Certifying the spin gap of a C₁₈H₁₄ hydrocarbon with three hexagons in the Hubbard model

The molecule is C₁₈H₁₄, with the SMILES C=Cc1c(C=C)c2ccccc2c2ccccc12. Its 18 carbons, numbered in that order, have one π orbital each, and the 20 bonds are 1–2–3–4–5–6, 7–8–…–18, 3–18, 4–7, 7–12 and 13–18. The Hamiltonian is H = −Σ tᵢⱼhᵢⱼ + U Σ nᵢ↑nᵢ↓, where hᵢⱼ = Σσ (c†ᵢσ cⱼσ + h.c.) hops along a bond. The hopping tᵢⱼ is 1.1 on 1–2 and 5–6, 0.9 on 2–3 and 4–5, and 1 on the other bonds, with U = 1.5.

For 18 π electrons in this finite lattice model, E(M) is the lowest energy with Sᶻ = M, that is, with total spin at least M. Is the ground state a singlet, and by what margin?

Bounds are rounded outwards (lower ones down, upper ones up). Gaps and percentages come from the rounded numbers.

The Hückel levels are ±2.501, ±1.969, ±1.828, ±1.383, ±1.315, ±1.039, ±1.034, ±0.754 and ±0.456, so 18 free electrons close a shell below a gap of 0.912. Atoms 1, 3, 5, 7, 9, 11, 13, 15 and 17 form one sublattice, against nine in the other, so Lieb's theorem gives S = 0, but not the size of the gap.

Free electrons have −24.56 at M = 0 and −23.65 at M = 1. With the interaction, matrix-product states of bond dimension 200 give E(0) ≤ −18.499 and E(1) ≤ −17.730.

The trial states suggest Δ = E(1) − E(0) ≈ 0.769, but a positive lower bound on Δ needs a lower bound on E(1) above −18.499. We minimize ⟨H⟩ over moments for which ⟨A†B⟩ is a positive semidefinite matrix, and verify the dual solution in interval arithmetic. The sector enters as ⟨A†Z⟩ = 0 for Z = Σnᵢ − 18 and, for M = 1, the total Sᶻ − 1. Moments are averaged over particle–hole conjugation and the twofold symmetry of H. Rung 0 draws A and B from 1, cᵢσ, nᵢ, nᵢ↑nᵢ↓, cᵢ↑cᵢ↓ and the spins Sᵢ, and each later rung adds a family, all together with adjoints, spin-rotated images and i ↔ j.

rung | added | moments | seconds | E(0) ≥ | E(1) ≥ | Δ ≥ | Δ ≤
0 | – | 378 and 657 | 0.7 | −24.558 | −23.646 | −5.147 | 6.828
1 | nᵢ↓cᵢ↑ on the 18 atoms | 495 and 891 | 1.2 | −18.924 | −18.377 | 0.122 | 1.194
2 | Sᶻᵢcⱼ↑ + S⁻ᵢcⱼ↓ on the 20 bonds | 1000 and 1934 | 7.0 | −18.697 | −18.038 | 0.461 | 0.967
3 | nᵢcⱼ↑ on the 20 bonds | 1829 and 3611 | 46 | −18.680 | −17.996 | 0.503 | 0.950

Rung 1 is the first to prove Δ > 0, and the last bracket is 58% as wide as the expected gap. So the ground state is a singlet, and these bounds put every other spin at least 0.503 higher. The differences of each rung's two lower bounds, 0.547, 0.659 and 0.684 from rung 1 on, are only estimates. At rung 2, a rotation-invariant mixture with only ⟨S²⟩ ≥ 2 has 1000 moments and gives E(1) ≥ −18.697, a loss of 0.659.

Some uncertified moments at rung 3, beside the symmetry-averaged trial states', are:

moment | M = 0, optimum | M = 0, trial | M = 1, optimum | M = 1, trial
⟨Sᶻ₁⟩ | 0.000 | 0.000 | 0.144 | 0.183
⟨Sᶻ₂⟩ | 0.000 | 0.000 | 0.001 | −0.008
⟨Sᶻ₃⟩ | 0.000 | 0.000 | 0.137 | 0.178
⟨Sᶻ₇⟩ | 0.000 | 0.000 | 0.005 | −0.016
⟨Sᶻ₈⟩ | 0.000 | 0.000 | 0.070 | 0.076
⟨Sᶻ₉⟩ | 0.000 | 0.000 | 0.017 | −0.013
⟨Sᶻ₁₀⟩ | 0.000 | 0.000 | 0.052 | 0.059
⟨Sᶻ₁₁⟩ | 0.000 | 0.000 | 0.035 | 0.010
⟨h₁₂⟩ | 1.735 | 1.759 | 1.537 | 1.504
⟨h₂₃⟩ | 0.764 | 0.731 | 0.969 | 1.015
⟨h₃₄⟩ | 1.257 | 1.318 | 0.799 | 0.662
⟨h₃,₁₈⟩ | 0.954 | 0.925 | 1.004 | 0.994
⟨h₇₈⟩ | 1.129 | 1.129 | 1.103 | 1.099
⟨h₇,₁₂⟩ | 1.053 | 1.088 | 0.992 | 1.043
⟨h₈₉⟩ | 1.349 | 1.371 | 1.268 | 1.306
⟨h₉,₁₀⟩ | 1.212 | 1.210 | 1.236 | 1.265

For other values of U the first rungs give these lower bounds on Δ.

U | E(0) ≤ | E(1) ≤ | difference | rung 1 | rung 2
1 | −20.329 | −19.524 | 0.805 | 0.423 | 0.607
2 | −16.774 | −16.057 | 0.717 | −0.235 | 0.253
4 | −11.521 | −11.041 | 0.480 | −1.274 | −0.435
8 | −6.497 | −6.289 | 0.208 | −1.639 | −0.764
16 | −3.376 | −3.274 | 0.102 | −1.103 | −0.513